Moment hierarchy for the mixed-spin (1/2, 1) Heisenberg model on a bond-depleted body-centred cubic lattice, J = (1, 1, 1)

Spins 1/2 (A sites) and 1 (B sites) sit on an infinite body-centred cubic lattice with 3/8 of its bonds removed. Its 3D cell has four sites (A, B1 to B3), and B1(−1,0,−1) is B1 shifted by (−1,0,−1) cells. Each cell's ten bonds form three symmetry classes:
class 1, J₁ = 1: A–B1, A–B1(−1,0,−1), A–B2, A–B2(0,−1,1), A–B3, A–B3(−1,1,0) (making separate nets)
class 2, J₂ = 1: B1–B1(1,0,0), B2–B2(1,0,0), B3–B3(1,0,0) (making chains)
class 3, J₃ = 1: A–A(1,0,0) (making chains)
H = Σ J Sᵢ·Sⱼ counts each bond once, with ħ = 1. Bound the ground-state energy per site, e.

Bounds and proved ranges are rounded outwards (lower ends down, upper ends up). Gaps and percentages come from the printed numbers.

Let c₁, c₂, c₃ be the means of ⟨S·S⟩ over each class. Then e = 1.5 c₁ + 0.75 c₂ + 0.25 c₃. Squares give a first bound. Their four-spin terms cancel by S×S = iS, and an unbonded pair is given its extreme S·S.
Let S be A's spin, and L₁ the sum over B1, B1(−1,0,−1), B2, B2(0,−1,1), B3, B3(−1,1,0) and L₃ the sum over A(1,0,0), A(−1,0,0). For U = −7.7 S − 0.5 L₁ − 0.4 L₃ + iS×(L₁ + 0.8 L₃) and V = 3.9 + S·(L₁ + 0.8 L₃),
  0 ≤ U†·U + V² = 59.6775 + 28.9 S·L₁ + 23.44 S·L₃ + L₁² + 1.6 L₁·L₃ + 0.64 L₃².
On average S·L₁ = 6c₁, S·L₃ = 2c₃, L₁² ≤ 42, L₁·L₃ ≤ 6 and L₃² ≤ 2, so 173.4 c₁ + 46.88 c₃ ≥ −112.5575.
Let S be B1's spin, and L₁ the sum over A, A(1,0,1) and L₂ the sum over B1(1,0,0), B1(−1,0,0). For U = −3.6 S − 0.7 L₁ − L₂ + iS×(0.7 L₁ + L₂) and V = 3.6 + S·(0.7 L₁ + L₂),
  0 ≤ U†·U + V² = 38.88 + 13.65 S·L₁ + 18.6 S·L₂ + 1.47 L₁² + 4.2 L₁·L₂ + 3L₂².
On average S·L₁ = 2c₁, S·L₂ = 2c₂, L₁² ≤ 2, L₁·L₂ ≤ 2 and L₂² ≤ 6, so 27.3 c₁ + 37.2 c₂ ≥ −68.22.
Multiplying by 0.005476 and 0.02016 and adding gives e ≥ −1.99169 + R, with the remainder R = 0.0001 c₁ + 0.00005 c₂ − 0.00672 c₃ (rounded away from zero). Since c₁ ≥ −1, c₂ ≥ −2 and c₃ ≤ 1/4, R ≥ −0.00188. So e ≥ −1.9936.

Any state bounds e from above. These repeat a unit along the given cell vectors, perhaps with commuting or disjoint gates on top, so that interval arithmetic can evaluate them on the infinite lattice.
optimized unit | repeated by | e ≤
eight unentangled spins | (1,0,1) (1,−1,0) (0,1,−1) | −1.5625 + 10⁻⁶
eight spins with 20 commuting gates exp(−iθSᶻSᶻ), one a bond, in local axes | (1,0,1) (1,−1,0) (0,1,−1) | −1.7821
one 8-site and two 4-site clusters | (2,1,−1) (1,0,1) (1,−1,0) | −1.6938
one 8-site cluster joined by two 3-site and one 2-site gate | (1,0,1) (1,−1,0) (0,1,−1) | −1.7749

The matrix ⟨P†Q⟩ over any list of operators is positive semidefinite in every state. A ground state averaged over symmetries keeps its energy, so entries can be equated under translations and 12 point operations, and many vanish or coincide by spin symmetries and time reversal. Optimizing over the remaining entries, or moments, is a semidefinite program, whose dual certificate is verified in interval arithmetic. Lists are centred on A and B1, with 1 included, and reach is the sum of an operator's sites' distances from the centre, in bonds. For example, with A, B1, A(1,0,0) as sites 0 to 2, the matrix's real part, summed over components, includes
P \ Q | S₀ | S₁ | S₂ | iS₀×S₁ | iS₀×S₂
S₀ | 3/4 | c₁ | c₃ | −c₁ | −c₃
S₁ | c₁ | 2 | ⟨S₁·S₂⟩ | c₁ | 0
S₂ | c₃ | ⟨S₁·S₂⟩ | 3/4 | 0 | c₃
iS₀×S₁ | −c₁ | c₁ | 0 | 1 − (1/2)c₁ | (1/2)⟨S₁·S₂⟩
iS₀×S₂ | −c₃ | 0 | c₃ | (1/2)⟨S₁·S₂⟩ | 3/8 − (1/2)c₃

rung | operators added (how many at each centre) | moments | e ≥ | relative gap to −1.7821 | uncertified c₁, c₂, c₃ | seconds
1 | Sᵢ to reach 1 (9+5) | 11 | −3.5247 | 98% | −1.22, −2.00, −0.75 | <0.1
2 | Sᵢ to reach 2 (29+21) | 52 | −3.5247 | 98% | −1.22, −2.00, −0.75 | <0.1
3 | Sᵢ·Sⱼ on bonds to reach 3 (40+24) | 150 | −2.6932 | 51% | −0.75, −2.00, −0.29 | 0.1
4 | Sᵢ×Sⱼ on bonds to reach 3 (40+24) | 333 | −1.9312 | 8.4% | −0.57, −1.35, −0.27 | 0.2
5 | rank-2 SᵢSⱼ on bonds to reach 3 (40+24) | 333 | −1.9311 | 8.4% | −0.57, −1.35, −0.27 | 0.3
6 | products of spins two steps apart to reach 2 (144+66) | 1135 | −1.8621 | 4.5% | −0.53, −1.33, −0.26 | 2
7 | three-spin products to reach 2 (112+24) | 1149 | −1.8599 | 4.4% | −0.53, −1.32, −0.26 | 3
8 | Sᵢ to reach 3 (85+57); Sᵢ·Sⱼ on bonds to reach 5 (120+84); three-spin products to reach 4 (288+120) | 4497 | −1.8496 | 3.8% | −0.53, −1.31, −0.26 | 54
Rank 2 is the symmetric traceless part of the tensor product, and pairs two steps apart get all three products. Three-spin products live on connected triples, as Sᵢ(Sⱼ·Sₖ) and Sᵢ·(Sⱼ×Sₖ). The levels of a two-arm star require 2c₂ ≥ −3, but rungs 1, 2 and 3 have −4.00, −4.00 and −4.00. Rung 4 has −2.70.

Starting from rung 7's −1.8599, each group of operators is either dropped or extended by one shell, and the extensions' gains were used to choose rung 8:
operators | e ≥ if dropped | next reach (how many) | moments | e ≥ if extended
Sᵢ | −1.9246 | 3 (85+57) | 1582 | −1.8514
Sᵢ·Sⱼ on bonds | −1.8703 | 5 (120+84) | 1891 | −1.8592
Sᵢ×Sⱼ on bonds | −1.8964 | 5 (120+84) | 2613 | −1.8541
rank-2 SᵢSⱼ on bonds | −1.8599 | not run | – | –
products of spins two steps apart | −1.8935 | not run | – | –
three-spin products | −1.8621 | 3 (240+104) | 1579 | −1.8547
Dropping Sᵢ costs most, 0.0647 or 83% of that rung's gap. Of the extensions that were run, that of Sᵢ gains most, 0.0085 or 11% of that rung's gap. Adding Sᵢ·Sⱼ on bonds gained 0.8315 at first, but only 0.0104 of that is lost by dropping them now.

Rung 8 raises the −1.9936 worked out above to −1.8496, with a separate certificate that isn't printed. So −1.8496 ≤ e ≤ −1.7821, which is 0.2196 to 0.2871 below the unentangled state's −1.5625. Quantum Monte Carlo on 1440 sites at temperature 1/20 gives an uncertified −1.8136 ± 0.0003, 53% of the way from the lower bound to the upper. Minimizing and maximizing a mean under rung 7 and e ≤ −1.7821 bounds it too.
symmetry-averaged mean | rung 8, uncertified | best trial state | proved range
c₁ | −0.534 | −0.534 | −0.577 to −0.426
c₂ | −1.311 | −1.224 | −1.405 to −1.147
c₃ | −0.260 | −0.253 | −0.390 to −0.083
S·S on A–B1(−1,0,0) (2 steps) | 0.443 | not run | 0.288 to 0.496
S·S on A–B1(1,0,0) (2 steps) | 0.444 | not run | 0.288 to 0.496
S·S on A–A(0,1,0) (3 steps) | −0.220 | not run | −0.400 to 0.066
S·S on A–B1(−2,0,0) (3 steps) | −0.435 | not run | not run
S·S on A–B1(0,−1,0) (4 steps) | 0.437 | not run | not run

At other values of J₂, rung 7 and a state with commuting gates, its repeating unit and angles chosen afresh for each row, give these bounds, beside the rung's uncertified means:
J₂ | e ≥ | e ≤ | relative gap | c₁ | c₂ | c₃ | S·S on A–B1(−1,0,0)
0.25 | −1.1399 | −1.1147 | 2.3% | −0.57 | −1.21 | −0.25 | 0.47
0.5 | −1.3724 | −1.3303 | 3.2% | −0.56 | −1.27 | −0.25 | 0.46
0.75 | −1.6136 | −1.5541 | 3.8% | −0.54 | −1.30 | −0.26 | 0.45
1.25 | −2.1095 | −2.0128 | 4.8% | −0.53 | −1.34 | −0.27 | 0.44
1.5 | −2.3615 | −2.2452 | 5.2% | −0.52 | −1.35 | −0.27 | 0.43
2 | −2.8706 | −2.7133 | 5.8% | −0.50 | −1.36 | −0.28 | 0.42